Raising a lower bound with T1 and T2 operators, a few at a time: 8 electrons in 6 orbitals of the guanidinium ion with its C–N4 bond stretched to 2.35 Å

The guanidinium ion (CH₆N₃⁺, SMILES NC(N)=[NH2+], with its heavy atoms numbered from the left), with its C–N4 bond stretched from 1.33 to 2.35 Å. Bond lengths in Å: N1–C, C–N3 1.33. We keep 8 electrons in 6 localized RHF/cc-pVDZ orbitals, and freeze the other 24. Filled in the mean field: 1 = σ(C–N4), 2 = π(N1–C), 3 = π(C–N3), 4 = p(N4). Empty: 5 = π*(N1–C–N3), 6 = σ*(C–N4).

Let a_p and b_p remove an up and a down electron from orbital p, and E_pq = a_p†a_q + b_p†b_q. Then H = Σ h_pq E_pq + ½ Σ (pq|rs) (E_pq E_rs − δ_qr E_ps) is defined by these rounded integrals, with h_pq = h_qp and (pq|rs) = (qp|rs) = (rs|pq). Any others are set to zero. That can drop small repulsion integrals, apart from their mean field, which we add to h. With that and the rounding, this H is only a model of the active space. Energies are in millihartree.
h11 = −3031, h22 = −2675, h33 = −2675, h44 = −2684, h55 = −2588, h66 = −2865, h16 = −23, h23 = −118, h24 = −11, h25 = 135, h34 = −11, h35 = 135, h45 = 2
(11|11) = 497, (11|22) = 272, (11|33) = 272, (11|44) = 385, (11|55) = 379, (11|66) = 490, (22|22) = 585, (22|33) = 260, (22|44) = 167, (22|55) = 411, (22|66) = 256, (33|33) = 585, (33|44) = 167, (33|55) = 411, (33|66) = 256, (44|44) = 659, (44|55) = 201, (44|66) = 492, (55|55) = 518, (55|66) = 347, (66|66) = 556
(12|12) = 5, (13|13) = 5, (14|14) = 15, (15|15) = 30, (16|16) = 174, (23|23) = 9, (25|25) = 87, (26|26) = 3, (35|35) = 87, (36|36) = 3, (45|45) = 3, (46|46) = 24, (56|56) = 20
(11|16) = 38, (11|23) = 23, (11|24) = 3, (11|25) = −56, (11|34) = 3, (11|35) = −56, (22|16) = 73, (22|23) = −5, (22|24) = −3, (22|25) = 95, (22|34) = 3, (22|35) = −57, (22|45) = −11, (33|16) = 73, (33|23) = −5, (33|24) = 3, (33|25) = −57, (33|34) = −3, (33|35) = 95, (33|45) = −11, (44|16) = −160, (44|23) = 7, (44|24) = −3, (44|25) = −18, (44|34) = −3, (44|35) = −18, (44|45) = 31, (55|16) = 130, (55|23) = 23, (55|24) = 3, (55|25) = −49, (55|34) = 3, (55|35) = −49, (55|45) = −15, (66|16) = −47, (66|23) = 19, (66|25) = −46, (66|35) = −46, (66|45) = 11
(12|13) = 4, (12|14) = 2, (12|15) = −11, (12|26) = 3, (12|36) = 3, (12|56) = −9, (13|14) = 2, (13|15) = −11, (13|26) = 3, (13|36) = 3, (13|56) = −9, (14|15) = −5, (14|46) = −18, (14|56) = −5, (15|26) = −8, (15|36) = −8, (15|56) = 24, (16|23) = 12, (16|24) = 3, (16|25) = −29, (16|34) = 3, (16|35) = −29, (16|45) = −18, (23|25) = −20, (23|35) = −20, (24|25) = −4, (25|35) = 7, (25|45) = 2, (26|36) = 2, (26|56) = −6, (34|35) = −4, (35|45) = 2, (36|56) = −6

E₀ is the lowest energy of this finite-basis H for 8 electrons with total spin 0. ⟨H⟩ is linear in the moments γ_pq = ⟨E_pq⟩ and Γ(pq|rs) = ⟨E_pq E_rs⟩ − δ_qr γ_ps, the spin-free one- and two-electron reduced density matrices (RDMs). As H is real, we can take the state to be real, with γ_pq = γ_qp and Γ(pq|rs) = Γ(rs|pq) = Γ(qp|sr). Minimizing ⟨H⟩ over all values of the moments that meet a chosen set of necessary conditions is a semidefinite program, and gives a lower bound (the variational 2-RDM method, or bootstrap).

Our operators are the excitations E_pq, the triplet excitations M_pq = √6 b_p†a_q, the singlet pairs S_pq = b_q a_p + b_p a_q, the triplet pairs T_pq = √6 a_q a_p, the hole pairs S† and T†, and c_p = √2 a_p and c†. The square roots only clear fractions. Averaging a state over all directions of its spin leaves γ and Γ unchanged, so we always do so, for trial states too. Then γ and Γ determine the averages of our operators' products, through ⟨a_p†a_q⟩ = γ_pq/2, ⟨a_p†b_r†b_s a_q⟩ = [2Γ(pq|rs) + Γ(ps|rq)]/6 and ⟨a_p†a_r†a_s a_q⟩ = [Γ(pq|rs) − Γ(ps|rq)]/6, and the same with a and b exchanged.

The N-representability conditions that we impose are:
- Sum rules, two for the number of electrons and one for the total spin: Σ γ_pp = 8, Σ_r Γ(pq|rr) = 7γ_pq and Σ_r Γ(pr|rq) = −2γ_pq.
- The square O†O has ⟨O†O⟩ ≥ 0 for every real combination O of the operators in a chosen basis, so that their moment matrix ⟨A†B⟩ is positive semidefinite. It has a block for each type of operator, and the constant 1 counts as type E. Complete blocks give the P (S, T), Q (S†, T†) and G (E, M) conditions.

For a cubic operator O, the three-body terms cancel in the anticommutator {O†, O} = O†O + OO†, which we take as its square. So ⟨{O†, O}⟩ ≥ 0 is one more condition on the same moments (Erdahl). Cubic operators in the basis get blocks of their own, with entries ⟨{A†, B}⟩. The blocks Ec and Ma hold the products E_pq c_r (spin 1/2) and M_pq a_r (spin 3/2), and if complete they give the T2 condition. Sc and Ta hold S_pq c_r (spin 1/2) and T_pq a_r (spin 3/2), and give T1. Not all are independent, as S_pq c_r + S_qr c_p + S_rp c_q = 0.

This H is small enough to diagonalize, so we do that first. To make a trial state, we take the main kets of the exact lowest state, and optimize and round their amplitudes. This trial state, which we don't normalize, gives an upper bound. In its kets, pq creates the singlet pair a_p†b_q† + a_q†b_p†, and pp creates a_p†b_p†.
ψ = 500|11 22 33 44⟩ − 121|22 33 44 66⟩ − 43|11 22 44 55⟩ − 43|11 33 44 55⟩ − 25|11 22 33 66⟩ − 22|16 22 33 44⟩ − 19|11 22 33 45⟩ + 16|16 22 33 45⟩ − 12|11 22 35 44⟩ − 12|11 25 33 44⟩ − 11|22 33 44 55⟩ + 11|22 44 55 66⟩ + 11|33 44 55 66⟩ − 10|12 33 44 56⟩ − 10|13 22 44 56⟩ + 5|16 22 44 55⟩ + 5|16 33 44 55⟩ + 4|16 22 35 44⟩ + 4|16 25 33 44⟩ + 4|22 35 44 66⟩ + 4|25 33 44 66⟩ + 3|15 22 33 46⟩ + 2|11 22 55 66⟩ + 2|11 33 55 66⟩ + |16 23 44 55⟩ + |22 33 55 66⟩
Its energy is U ≈ −13845.531, and its correlation energy, counted from its first ket, is 66. The orbitals hold 1.88, 1.98, 1.98, 1.99, 0.04 and 0.13 electrons. By the gap we mean U minus the lower bound, and by a gain or loss a rise or fall of the lower bound. We also use E₀ to judge our progress and decide when to stop.

We start with every linear and quadratic operator in the basis. The bound is then −13849.90.

At each step we look for single operators or small groups that would rule out the current minimizer, and shortlist them, mainly by cheap estimates that use ψ. We try each candidate by solving again, and keep the one that raises the bound most per operator. Those that we show or work through are picked afterwards: the winner, and a sample that favours large gains and violations. Choices are made before rounding, and ties or very near ties are broken arbitrarily. Gains, losses and computed bounds follow from the rounded gaps, so a very small gain or loss shows as zero. Moments, matrix entries, weights and other diagnostics are each rounded from unrounded values, so they can disagree in the last digits, or show as zero when small. Numbers are computed in floating point unless they are called proved. Proved bounds are rounded outwards, and the windows between them come from the printed numbers, as do percentages. By the minimizer we mean the optimal moments, taken near their analytic centre if they aren't unique.

The dual solution is a certificate: it writes ⟨H⟩ as the bound plus nonnegative terms, such as weighted squares. A term's slack is its value in ψ, so the slacks add up to the gap and show where the bound, or ψ, falls short. In a tight certificate, an operator's square can therefore have a large weight only if the operator nearly annihilates ψ. A certificate's split into squares isn't unique, so squares that we quote in different places can come from different splits. In tables, O combines the new operators, and perhaps some already in the basis, so that its square has a negative average at the minimizer.

Step 1. The gap is 4.37. We try 13 candidates, and show 6.
Slack in each block or other part of the certificate, leaving out any that rounds to zero: E 2.53, M 0.35, S 0.35, S† 0.54, T† 0.60.
Terms with most slack, taking at most one from each block: the square of E16 + 0.92 E55 + 0.75 E22 − 3.59 + … with weight 208 has 1.5; the square of M11 + 0.62 M23 + 0.62 M32 − 0.37 M55 + … with weight 22 has 0.31.
add | O | ⟨{O†, O}⟩ | in ψ | gain
M11a6, M41a4, M55a6 | M11a6 − 0.7 M55a6 + 0.3 M41a4 | −0.038 | 0.014 | 0.29
M11a6, M51a5, M55a6 | M11a6 − 0.7 M55a6 − 0.3 M51a5 | −0.044 | 0.0090 | 0.38
M11a6, M55a6 | M11a6 − 0.7 M55a6 | −0.031 | 0.013 | 0.21
S11c5, S15c6, S16c5 | S15c6 − 0.3 S16c5 − 0.2 S11c5 | −0.030 | 0.0067 | 0.45
S11c5, S16c5, S66c5 | S11c5 + 0.9 S16c5 + 0.2 S66c5 | −0.052 | 0.090 | 0.22
S15c6 | S15c6 | −0.016 | 0.0065 | 0.28
We keep S15c6, which takes three electrons from σ(C–N4), π*(N1–C–N3) and σ*(C–N4).

Step 2. The gap is 4.09. We try 30 candidates, and show 6.
Gains from some candidates: M11a6, M51a5 and M55a6 → 0.13; S11c5 → 0.15; S44c5 → 0.01; S56c1 → 0.09; S56c1, S66c2 and S66c3 → 0.27; S56c1 and S66c3 → 0.15.
A larger group can help where its members can't. So when progress is slow, we may also add many of a block's operators at once, and repeatedly drop those that the certificate needs least. Of the groups along the way that are small enough for one step (never over 14) and keep over 15% of the gain that the pruning starts with, we take the one that gains most per operator. Blocks that are hardly violated or lack fewer than four operators are left out. A dash means that the operators added gain too little to be worth pruning, or that pruning left no such group. In blocks Ec, Ma and Sc the pruning starts from only 64 of the missing operators.
block | lowest eigenvalue if complete | missing operators | gain from all | group left by pruning | its gain | per operator
Ec | −0.040 | 216 | 3.90 | E11c1, E16c1, E16c6, E22c6, E33c6, E44c1, E51c5, E56c5, E61c1, E66c1 | 0.33 | 0.033
Ma | −0.040 | 90 | 2.61 | M12a6, M13a6, M21a6, M23a5, M31a6, M32a5, M52a3, M61a2, M61a3 | 0.67 | 0.074
Sc | −0.036 | 89 | 1.59 | S11c2, S11c3, S11c4, S11c5, S15c2, S22c3, S26c1, S33c2, S36c1, S55c2, S55c3, S56c2 | 0.85 | 0.071
We keep S11c5, which takes three electrons from σ(C–N4) and π*(N1–C–N3).

Step 3. The gap is 3.94. We try 49 candidates, and show 4.
Gains from some candidates: M11a6, M51a5 and M55a6 → 0.10; S11c4 → 0.06; S11c4 and S66c4 → 0.07; S55c4 → 0.03.
We again add many operators at once and prune them. In blocks Ec, Ma and Sc the pruning starts from only 64 of the missing operators.
block | lowest eigenvalue if complete | missing operators | gain from all | group left by pruning | its gain | per operator
Ec | −0.037 | 216 | 3.75 | E11c1, E16c1, E16c6, E22c1, E22c6, E33c1, E33c6, E44c1, E51c5, E55c1, E56c5, E61c1, E66c1 | 0.27 | 0.021
Ma | −0.039 | 90 | 2.46 | M12a6, M13a6, M21a6, M23a5, M31a6, M32a5, M52a3, M61a2, M61a3 | 0.63 | 0.070
Sc | −0.036 | 88 | 1.44 | S11c2, S11c3, S22c3, S33c2, S55c2, S55c3 | 0.40 | 0.067
We keep M12a6, M13a6, M21a6, M23a5, M31a6, M32a5, M52a3, M61a2 and M61a3.

Step 4. The gap is 3.31. We try 48 candidates, and show 7.
Gains from some candidates: M11a5, M51a6 and M61a5 → 0.13; M52a5 → 0.05; M61a5 → 0.09; S11c4, S16c5 and S66c5 → 0.13; S16c4 and S16c5 → 0.05; S16c5 → 0.02; S16c5 and S66c4 → 0.08.
We again add many operators at once and prune them. In blocks Ec, Ma and Sc the pruning starts from only 64 of the missing operators.
block | lowest eigenvalue if complete | missing operators | gain from all | group left by pruning | its gain | per operator
Ec | −0.032 | 216 | 3.12 | E16c1, E16c6, E21c2, E22c6, E26c2, E31c3, E33c6, E36c3, E41c4, E44c1, E51c5, E61c1, E61c6, E66c1 | 0.13 | 0.009
Ma | −0.035 | 81 | 1.83 | M11a4, M14a6, M23a4, M32a4, M51a6, M52a4, M53a4, M54a5, M61a4, M64a6 | 0.61 | 0.061
Sc | −0.032 | 88 | 0.99 | S11c2, S11c3, S15c2, S22c3, S26c1, S33c2, S36c1, S55c1, S55c2, S55c3, S56c2, S66c5 | 0.34 | 0.028
We keep M61a5, which takes two electrons from σ(C–N4) and π*(N1–C–N3) and puts one into σ*(C–N4).

Step 5. The gap is 3.22. We try 52 candidates, and show 5.
Slack by part: E 1.84, M 0.07, S 0.10, S† 0.59, T† 0.40, Ma 0.16, Sc 0.06.
Gains from some candidates: M53a5 → 0.03; S11c4, S16c5 and S66c5 → 0.15; S15c3, S55c1 and S56c3 → 0.01; S16c5 → 0.04; S16c5 and S66c5 → 0.10.
We again add many operators at once and prune them. In blocks Ec, Ma and Sc the pruning starts from only 64 of the missing operators.
block | lowest eigenvalue if complete | missing operators | gain from all | group left by pruning | its gain | per operator
Ec | −0.032 | 216 | 3.03 | E16c1, E16c6, E21c2, E22c6, E26c2, E31c3, E33c6, E36c3, E41c4, E44c1, E51c5, E61c1, E61c6, E66c1 | 0.15 | 0.011
Ma | −0.036 | 80 | 1.74 | M11a4, M14a6, M23a4, M32a4, M51a6, M52a4, M53a4, M54a5, M61a4, M64a6 | 0.67 | 0.067
Sc | −0.030 | 88 | 0.93 | S11c2, S11c3, S22c3, S26c1, S33c2, S36c1, S55c2, S55c3, S66c4 | 0.23 | 0.026
We keep M11a4, M14a6, M23a4, M32a4, M51a6, M52a4, M53a4, M54a5, M61a4 and M64a6.

Step 6. The gap is 2.550. We try 47 candidates, and show 4.
Gains from some candidates: M11a5 → 0.048; M11a5, M42a5, M43a5 and M65a6 → 0.239; M22a3 → 0.013; S11c3, S16c3, S22c3 and S55c3 → 0.114.
We again add many operators at once and prune them. In blocks Ec, Ma and Sc the pruning starts from only 64 of the missing operators.
block | lowest eigenvalue if complete | missing operators | gain from all | group left by pruning | its gain | per operator
Ec | −0.020 | 216 | 2.359 | – | – | –
Ma | −0.022 | 70 | 1.068 | M11a5, M52a5, M53a5 | 0.200 | 0.067
Sc | −0.023 | 88 | 0.692 | S11c2, S11c3, S16c2, S16c3, S22c3, S33c2, S55c2, S55c3, S66c3 | 0.302 | 0.034
We keep M11a5, M52a5 and M53a5.

Step 7. The gap is 2.350. We try 31 candidates, and show 6.
Slack by part: E 1.11, M 0.06, S 0.14, S† 0.34, T† 0.29, Ma 0.41.
Terms with most slack: the square of E16 + 0.86 E55 + 0.71 E22 − 3.26 + … with weight 191 has 1.0.
Gains from some candidates: M24a5 → 0.005; M42a5 → 0.057; M42a5 and M43a5 → 0.128; M42a5, M43a5 and M65a6 → 0.191; M43a5 → 0.057; S33c2, S55c2 and S66c2 → 0.051.
We again add many operators at once and prune them. In blocks Ec, Ma and Sc the pruning starts from only 64 of the missing operators.
block | lowest eigenvalue if complete | missing operators | gain from all | group left by pruning | its gain | per operator
Ec | −0.017 | 216 | 2.159 | – | – | –
Ma | −0.015 | 67 | 0.868 | M31a5, M32a6, M33a6, M35a6, M42a5, M43a5 | 0.142 | 0.024
Sc | −0.019 | 88 | 0.609 | S11c2, S11c3, S16c3, S22c3, S33c2, S55c2, S55c3 | 0.290 | 0.041
We keep M42a5 and M43a5.

Step 8. The gap is 2.222. We try 24 candidates, and show 3.
The minimizer has γ55 = 0.051 (0.043 in ψ). For A = S55c2, B = S15c6 and C = S33c2,
⟨{A†, A}⟩ = 8 − 4γ22 − 8γ55 + 4Γ(22|55) + 4Γ(55|55) = 0.06002
⟨{A†, B}⟩ = 2Γ(15|62) = 0.00193, ⟨{B†, B}⟩ = 4 − 2γ11 − 2γ55 − 2γ66 + 2Γ(11|55) + Γ(11|66) + 2Γ(15|51) + Γ(55|66) = 0.013
⟨{A†, C}⟩ = 4Γ(35|35) = −0.6855, ⟨{B†, C}⟩ = 0, ⟨{C†, C}⟩ = 8 − 4γ22 − 8γ33 + 4Γ(22|33) + 4Γ(33|33) = 7.830
So O = A − 0.15B + 0.09C has ⟨{O†, O}⟩ = −0.00023, against 0.0052 in ψ.
Adding S33c2 and S55c2 gains 0.000.
Other candidates:
add | O | ⟨{O†, O}⟩ | in ψ | gain
M44a5 | (no short one found with round coefficients and a sizeable violation) | – | – | 0.069
S33c2, S55c2, S66c2 | S55c2 − 0.1 S66c2 + 0.09 S33c2 | −0.0050 | 0.0022 | 0.048
We keep M44a5, which takes two electrons from p(N4) and π*(N1–C–N3) and puts one into p(N4).

Step 9. The gap is 2.153. We try 27 candidates, and show 4.
The minimizer has γ55 = 0.051 (0.043 in ψ). For A = S55c3, B = S22c3 and C = S11c3,
⟨{A†, A}⟩ = 8 − 4γ33 − 8γ55 + 4Γ(33|55) + 4Γ(55|55) = 0.0603
⟨{A†, B}⟩ = 4Γ(25|25) = −0.685, ⟨{B†, B}⟩ = 8 − 8γ22 − 4γ33 + 4Γ(22|22) + 4Γ(22|33) = 7.83
⟨{A†, C}⟩ = 4Γ(15|15) = −0.22, ⟨{B†, C}⟩ = 4Γ(12|12) = 0.02, ⟨{C†, C}⟩ = 8 − 8γ11 − 4γ33 + 4Γ(11|11) + 4Γ(11|33) = 7.36
So O = A + 0.1B + 0.03C has ⟨{O†, O}⟩ = −0.0049, against 0.0033 in ψ.
Adding S11c3, S22c3 and S55c3 gains 0.104, though none of them helps alone.
Other candidates:
add | O | ⟨{O†, O}⟩ | in ψ | gain
M13a5, M31a3, M63a5 | M31a3 + 0.6 M13a5 − 0.4 M63a5 | −0.0016 | 0.0088 | 0.002
M62a6 | (no short one found with round coefficients and a sizeable violation) | – | – | 0.037
S11c2, S33c2, S55c2 | S55c2 + 0.1 S33c2 + 0.03 S11c2 | −0.0050 | 0.0033 | 0.104
We keep M62a6, which takes two electrons from π(N1–C) and σ*(C–N4) and puts one into σ*(C–N4).

Step 10. The gap is 2.116. We try 27 candidates, and show 5.
The minimizer has γ55 = 0.051 (0.043 in ψ). For A = S55c2, B = S33c2 and C = S11c2,
⟨{A†, A}⟩ = 8 − 4γ22 − 8γ55 + 4Γ(22|55) + 4Γ(55|55) = 0.0602
⟨{A†, B}⟩ = 4Γ(35|35) = −0.685, ⟨{B†, B}⟩ = 8 − 4γ22 − 8γ33 + 4Γ(22|33) + 4Γ(33|33) = 7.83
⟨{A†, C}⟩ = 4Γ(15|15) = −0.22, ⟨{B†, C}⟩ = 4Γ(13|13) = 0.02, ⟨{C†, C}⟩ = 8 − 8γ11 − 4γ22 + 4Γ(11|11) + 4Γ(11|22) = 7.36
So O = A + 0.09B + 0.03C has ⟨{O†, O}⟩ = −0.0061, against 0.0019 in ψ.
Adding S11c2, S33c2 and S55c2 gains 0.090, though none of them helps alone.
Other candidates:
add | O | ⟨{O†, O}⟩ | in ψ | gain
M12a5, M21a2, M62a5 | M21a2 + 0.6 M12a5 − 0.3 M62a5 | −0.0014 | 0.0065 | 0.002
M13a5, M31a3, M63a5 | M31a3 + 0.7 M13a5 − 0.4 M63a5 | −0.0019 | 0.0092 | 0.002
S11c2, S16c2, S33c2, S55c2 | S55c2 + 0.1 S16c2 + 0.09 S33c2 + 0.04 S11c2 | −0.0070 | 0.0028 | 0.130
S11c3, S22c3, S55c3 | S55c3 + 0.1 S22c3 + 0.03 S11c3 | −0.0050 | 0.0033 | 0.094
We keep S11c2, S16c2, S33c2 and S55c2. To see why S55c2 and S33c2 go together, note that S55c2|11 22 44 55⟩ = S33c2|11 22 33 44⟩. These kets have amplitudes −43 and 500 in ψ, so they cancel in S55c2 + 0.086 S33c2. Its square averages to 0.0047 in ψ, against 0.063 for S55c2 alone. The new certificate has S33c2 in the square of S55c2 − 0.22 S15c6 + 0.13 S16c2 + 0.09 S33c2 + …, with weight 26, and its cross terms with S33c2 supply 18 of the coefficient 87 of Γ(35|35) in ⟨H⟩.

Step 11. The gap is 1.986. We try 35 candidates, and show 9.
(a) The minimizer has γ55 = 0.050 (0.043 in ψ). For A = S55c2, B = S66c2, C = S33c2 and D = S11c2,
⟨{A†, A}⟩ = 8 − 4γ22 − 8γ55 + 4Γ(22|55) + 4Γ(55|55) = 0.06715
⟨{A†, B}⟩ = 4Γ(56|56) = 0.0373, ⟨{B†, B}⟩ = 8 − 4γ22 − 8γ66 + 4Γ(22|66) + 4Γ(66|66) = 0.533
⟨{A†, C}⟩ = 4Γ(35|35) = −0.6872, ⟨{B†, C}⟩ = 4Γ(36|36) = −0.003, ⟨{C†, C}⟩ = 8 − 4γ22 − 8γ33 + 4Γ(22|33) + 4Γ(33|33) = 7.830
⟨{A†, D}⟩ = 4Γ(15|15) = −0.2066, ⟨{B†, D}⟩ = 4Γ(16|16) = −1.784, ⟨{C†, D}⟩ = 4Γ(13|13) = 0.018, ⟨{D†, D}⟩ = 8 − 8γ11 − 4γ22 + 4Γ(11|11) + 4Γ(11|22) = 7.361
So O = A + 0.13B + 0.09C + 0.06D has ⟨{O†, O}⟩ = −0.00042, against 0.0028 in ψ.
Adding S66c2 gains 0.034.
(b) The minimizer has γ55 = 0.050 (0.043 in ψ). For A = S55c3, B = S22c3 and C = S11c3,
⟨{A†, A}⟩ = 8 − 4γ33 − 8γ55 + 4Γ(33|55) + 4Γ(55|55) = 0.06445
⟨{A†, B}⟩ = 4Γ(25|25) = −0.6815, ⟨{B†, B}⟩ = 8 − 8γ22 − 4γ33 + 4Γ(22|22) + 4Γ(22|33) = 7.831
⟨{A†, C}⟩ = 4Γ(15|15) = −0.2066, ⟨{B†, C}⟩ = 4Γ(12|12) = 0.02, ⟨{C†, C}⟩ = 8 − 8γ11 − 4γ33 + 4Γ(11|11) + 4Γ(11|33) = 7.37
So O = A + 0.09B + 0.03C has ⟨{O†, O}⟩ = −0.00044, against 0.0019 in ψ.
Adding S11c3, S22c3 and S55c3 gains 0.070, and separately they gain 0.001, 0.000 and 0.004.
Gains from other candidates: M15a6 → 0.025; M22a5 → 0.011; M33a5 → 0.023; M43a4 → 0.010; M65a6 → 0.008; S22c3 and S55c3 → 0.029; S22c3, S55c3 and S66c2 → 0.058.
We keep S66c2, which takes three electrons from π(N1–C) and σ*(C–N4). The new certificate has S66c2 in the square of S55c2 − 0.19 S15c6 + 0.13 S16c2 + 0.09 S33c2 + 0.09 S66c2 + …, with weight 33, and its cross terms with S66c2 supply 2.0 of the coefficient 3 of Γ(36|36) in ⟨H⟩.

Steps 12 to 14, showing only what we keep:
step | gap | add | O | ⟨{O†, O}⟩ | in ψ | gain
12 | 1.952 | M15a6 | (no short one found with round coefficients and a sizeable violation) | – | – | 0.028
13 | 1.924 | S11c3, S22c3, S55c3 | S55c3 + 0.7 S55c2 + 0.09 S22c3 + 0.07 S33c2 + 0.03 S11c3 + 0.02 S11c2 | −0.0043 | 0.0040 | 0.063
14 | 1.861 | M24a5, M34a5, M41a6 | (no short one found with round coefficients and a sizeable violation) | – | – | 0.122

At steps 9, 12 and 13 we also tried adding many operators at once and pruning them, but got no better small group. With 41 operators added, the bound is −13847.270 and the gap is 1.739. We stop here, after trying two more steps and undoing them, because they gain little per operator. The first one's best candidate, M65a6, would gain only 0.023. Adding many operators at once and pruning them gives no better small group.

Gains from completing one block: Ec → 1.551; Ma → 0.361; Sc → 0.169; Ta → 0.000.
Completing every cubic block would leave a gap of 0.187.

Call an orbital full if it holds over 1.5 electrons in ψ, empty if under 0.5, and otherwise half-full. This is what the bound loses when a whole class of operators is taken out of the basis, leaving aside the constant and any linear operators:
block | takes electrons from | puts them into | operators | loss
Ma | full, full | full | 3 | 0.226
Ma | empty, full | full | 14 | 1.29
Ma | empty, empty | full | 1 | 0.045
Ma | empty, full | empty | 7 | 0.648
Ma | full, full | empty | 6 | 0.806
Sc | full, full, full | – | 4 | 0.259
Sc | empty, full, full | – | 2 | 0.064
Sc | empty, empty, full | – | 4 | 0.259

A cheaper search takes the candidate with the highest score per operator at each step, without trying the others. Let −v be the lowest eigenvalue that the candidate's block would have at the minimizer, and s the average in ψ of that eigenvector's square. To offset the factors √6, we divide the violations in blocks Ma and Ta by 1.5 before comparing them. From the same start, each score picks up to 22 operators, and stops sooner if it finds no candidate that fits. These are its picks, and the gap after each:
By the violation v: S15c6 → 4.09; S56c1 → 4.00; S11c4, S66c4 and S66c5 → 3.88; S14c6 → 3.86; S66c2 and S66c3 → 3.71; S44c5 → 3.69; S11c5 → 3.64; S22c3 and S55c3 → 3.45; S33c2 and S55c2 → 3.25; S11c2 and S11c3 → 3.18; S16c2 → 3.06; S36c1 → 3.00; S12c6 → 2.935; M11a6, M51a5 and M55a6 → 2.862.
By the relative violation v/(v + s): S15c6 → 4.09; S11c5 → 3.94; S11c4 → 3.88; S66c4 → 3.87; S14c6 → 3.85; S66c5 → 3.84; S66c2 → 3.81; S66c3 → 3.75; S56c1 → 3.65; S22c3 and S55c3 → 3.46; S16c3 → 3.43; S11c3 → 3.36; S33c2 and S55c2 → 3.19; S11c2 → 3.06; S26c1 → 3.00; S36c1 → 2.937; S44c3 → 2.909; M11a6, M51a5 and M55a6 → 2.829.
By their product v²/(v + s): S15c6 → 4.09; S56c1, S66c2 and S66c3 → 3.82; S11c4, S14c6 and S66c4 → 3.74; S11c5 → 3.70; S22c3 and S55c3 → 3.51; S33c2 and S55c2 → 3.32; M11a6, M51a4, M51a5 and M55a6 → 3.09; S11c2 and S11c3 → 3.00; S16c2 → 2.881; S36c1 → 2.845; S12c6 → 2.804; S66c5 → 2.723.
The search above, which also added many operators at once and pruned them, left 2.550 after 22 operators.

The sum-of-squares certificate for the conditions that we chose, rounded to rational numbers and verified in exact arithmetic, proves E₀ ≥ −13847.270. These are some of its main squares:
weight | operator | slack
182 | E16 + 0.79 E55 + 0.63 E33 − 2.98 + … | 0.84
27 | S55c2 + 0.43 S55c3 − 0.32 S15c6 + 0.14 S16c2 + … | 0.10
26 | M14a6 + 0.45 M64a6 + 0.34 M11a4 + 0.32 M23a4 + … | 0.14
24 | M23a5 + 0.53 M21a6 + 0.49 M12a6 − 0.31 M11a5 + … | 0.05
19 | M31a6 + 0.73 M21a6 + 0.4 M32a5 + 0.4 M43a5 + … | 0.04
7.2 | M11a5 + 0.71 M42a5 + 0.65 M43a5 − 0.65 M32a5 + … | 0.03
Since M31a6 puts an electron into the nearly full π(C–N3), and its adjoint puts an electron into the nearly full σ(C–N4), both nearly annihilate ψ, and its square averages to only 0.0051 there.
Since M42a5 puts an electron into the nearly full p(N4), and its adjoint puts an electron into the nearly full π(N1–C), both nearly annihilate ψ, and its square averages to only 0.0025 there.

With the trial state, we have proved −13847.270 ≤ E₀ ≤ −13845.530, a window of 1.740, or 2.6% of ψ's correlation energy. Our earlier diagonalization gave E₀ ≈ −13845.630, so the lower bound is off by 1.640 and the upper by 0.100.